Anticommuting sets for six Majorana fermions with eight couplings

The γᵢ are Hermitian, with γᵢγⱼ + γⱼγᵢ = 2δᵢⱼ, and act on 8 states, of both fermion parities. A string is a Hermitian product such as iγ₁γ₂, and squares to 1. Enclose the lowest eigenvalue E₀ of
  (a) H = iγ₂γ₅ + iγ₂γ₆ + iγ₃γ₄ + iγ₃γ₅ − iγ₅γ₆ + γ₁γ₂γ₅γ₆ + γ₂γ₃γ₄γ₆ − γ₂γ₃γ₅γ₆
  (b) H = −iγ₂γ₅ − iγ₂γ₆ − iγ₃γ₄ + iγ₃γ₅ + iγ₅γ₆ + γ₁γ₂γ₅γ₆ + γ₂γ₃γ₄γ₆ − γ₂γ₃γ₅γ₆

Bounds are rounded outwards (lower ones down, upper ones up). Percentages come from the rounded numbers as printed.

(a) Giving each term its own lowest eigenvalue, E₀ ≥ −8. These terms anticommute:
  iγ₂γ₅ with iγ₂γ₆, iγ₃γ₅, iγ₅γ₆, γ₂γ₃γ₄γ₆
  iγ₂γ₆ with iγ₅γ₆
  iγ₃γ₄ with iγ₃γ₅, γ₂γ₃γ₅γ₆
  iγ₃γ₅ with iγ₅γ₆, γ₁γ₂γ₅γ₆, γ₂γ₃γ₄γ₆
  iγ₅γ₆ with γ₂γ₃γ₄γ₆
  γ₁γ₂γ₅γ₆ with γ₂γ₃γ₅γ₆
  γ₂γ₃γ₄γ₆ with γ₂γ₃γ₅γ₆
A sum Σ aP of mutually anticommuting strings squares to Σ a², so it is at least −√(Σ a²). Splitting the terms into such groups,
  iγ₂γ₅ + iγ₃γ₅ + γ₂γ₃γ₄γ₆ − iγ₅γ₆ ≥ −√(1 + 1 + 1 + 1) = −2
  γ₁γ₂γ₅γ₆ − γ₂γ₃γ₅γ₆ ≥ −√(1 + 1) = −√2
  iγ₃γ₄ + iγ₂γ₆ ≥ −2 (term by term)
and E₀ ≥ −4 − √2 ≥ −5.4143.

Putting a = ⟨P⟩ gives Σ⟨P⟩² ≤ 1 on any such set. These inequalities can be added with weights, even where the sets overlap. The weighted sets
  1 × {iγ₃γ₄, iγ₃γ₅}
  4 × {iγ₂γ₅, iγ₃γ₅, iγ₅γ₆, γ₂γ₃γ₄γ₆}
  3 × {iγ₂γ₅, iγ₂γ₆, iγ₅γ₆}
  2 × {iγ₃γ₄, γ₂γ₃γ₅γ₆}
  3 × {γ₁γ₂γ₅γ₆, γ₂γ₃γ₅γ₆}
add up to 7⟨iγ₂γ₅⟩² + 3⟨iγ₂γ₆⟩² + 3⟨iγ₃γ₄⟩² + 5⟨iγ₃γ₅⟩² + 7⟨iγ₅γ₆⟩² + 3⟨γ₁γ₂γ₅γ₆⟩² + 4⟨γ₂γ₃γ₄γ₆⟩² + 5⟨γ₂γ₃γ₅γ₆⟩² ≤ 13. By Cauchy–Schwarz, with each squared coupling divided by its coefficient in that sum,
  ⟨H⟩² ≤ 13·(1/7 + 1/3 + 1/3 + 1/5 + 1/7 + 1/3 + 1/4 + 1/5) = 3523/140,
so E₀ ≥ −5.0165.

For an upper bound, start from the state with iγ₃γ₄ = iγ₂γ₅ = iγ₁γ₆ = −1. With c = cos θ and s = sin θ, U = exp(iθG/2) has U†PU = cP + i·sPG if P anticommutes with G. Apply U in turn for
  G = iγ₅γ₆, c₁ = 3/5, s₁ = 4/5
  G = iγ₂γ₆, c₂ = 21/29, s₂ = 20/29
Only products of the fixed strings have nonzero means in the starting state, so ⟨iγ₂γ₅⟩ = −c₁c₂ = −63/145, ⟨iγ₂γ₆⟩ = ⟨γ₂γ₃γ₄γ₆⟩ = −s₁ = −4/5, ⟨iγ₃γ₄⟩ = ⟨γ₁γ₂γ₅γ₆⟩ = −1, ⟨iγ₃γ₅⟩ = ⟨γ₂γ₃γ₅γ₆⟩ = 0, ⟨iγ₅γ₆⟩ = c₁s₂ = 12/29. This gives ⟨H⟩ = −63/145 − 4/5 − 1 − 12/29 − 1 − 4/5 = −129/29 ≤ −4.4482.

Hence −5.0165 ≤ E₀ ≤ −4.4482, a gap of 13% of the trial energy's depth below the spectrum's mean (at 0). Numerically (uncertified) E₀ ≈ −4.5165, so the lower bound has 88% of the slack. In the numerical ground state the sets have Σ⟨P⟩² ≈ 0.95, 1.00, 0.96, 0.96, 0.96. Equality in the bound would need, among other things, ⟨iγ₃γ₅⟩ ≈ −0.52, ⟨γ₂γ₃γ₅γ₆⟩ ≈ 0.52 and ⟨iγ₂γ₆⟩ ≈ −0.86, where that state has −0.03, 0.12 and −0.74.

(b) Term by term, E₀ ≥ −8. Grouping the terms,
  −iγ₂γ₅ + iγ₃γ₅ + γ₂γ₃γ₄γ₆ + iγ₅γ₆ ≥ −√(1 + 1 + 1 + 1) = −2
  γ₁γ₂γ₅γ₆ − γ₂γ₃γ₅γ₆ ≥ −√(1 + 1) = −√2
  −iγ₃γ₄ − iγ₂γ₆ ≥ −2 (term by term)
and E₀ ≥ −4 − √2 ≥ −5.4143.

The weighted sets
  1 × {iγ₃γ₄, iγ₃γ₅}
  4 × {iγ₂γ₅, iγ₃γ₅, iγ₅γ₆, γ₂γ₃γ₄γ₆}
  3 × {iγ₂γ₅, iγ₂γ₆, iγ₅γ₆}
  2 × {iγ₃γ₄, γ₂γ₃γ₅γ₆}
  3 × {γ₁γ₂γ₅γ₆, γ₂γ₃γ₅γ₆}
add up to 7⟨iγ₂γ₅⟩² + 3⟨iγ₂γ₆⟩² + 3⟨iγ₃γ₄⟩² + 5⟨iγ₃γ₅⟩² + 7⟨iγ₅γ₆⟩² + 3⟨γ₁γ₂γ₅γ₆⟩² + 4⟨γ₂γ₃γ₄γ₆⟩² + 5⟨γ₂γ₃γ₅γ₆⟩² ≤ 13. By Cauchy–Schwarz,
  ⟨H⟩² ≤ 13·(1/7 + 1/3 + 1/3 + 1/5 + 1/7 + 1/3 + 1/4 + 1/5) = 3523/140,
so E₀ ≥ −5.0165.

For an upper bound, start from the state with iγ₃γ₄ = iγ₂γ₆ = 1, iγ₁γ₅ = −1. Apply U in turn for
  G = iγ₁γ₃, c₁ = 4/5, s₁ = 3/5
  G = iγ₅γ₆, c₂ = 12/13, s₂ = −5/13
  G = iγ₂γ₅, c₃ = 12/13, s₃ = −5/13
Then ⟨iγ₂γ₅⟩ = −s₂ = 5/13, ⟨iγ₂γ₆⟩ = c₂c₃ = 144/169, ⟨iγ₃γ₄⟩ = c₁ = 4/5, ⟨iγ₃γ₅⟩ = −s₁c₂c₃ = −432/845, ⟨iγ₅γ₆⟩ = c₂s₃ = −60/169, ⟨γ₁γ₂γ₅γ₆⟩ = −c₁ = −4/5, ⟨γ₂γ₃γ₄γ₆⟩ = −c₁c₂c₃ = −576/845, ⟨γ₂γ₃γ₅γ₆⟩ = s₁ = 3/5. This gives ⟨H⟩ = −5/13 − 144/169 − 4/5 − 432/845 − 60/169 − 4/5 − 576/845 − 3/5 = −324/65 ≤ −4.9846.

Hence −5.0165 ≤ E₀ ≤ −4.9846, a gap of 0.64% of the trial energy's depth below the spectrum's mean (at 0). Numerically E₀ ≈ −4.9964, so the lower bound has 63% of the slack. In the ground state the sets have Σ⟨P⟩² ≈ 0.94, 1.00, 1.00, 1.00, 1.00. Equality in the bound would need, among other things, ⟨iγ₃γ₅⟩ ≈ −0.52, ⟨iγ₃γ₄⟩ ≈ 0.86 and ⟨γ₁γ₂γ₅γ₆⟩ ≈ −0.86, where that state has −0.48, 0.84 and −0.84.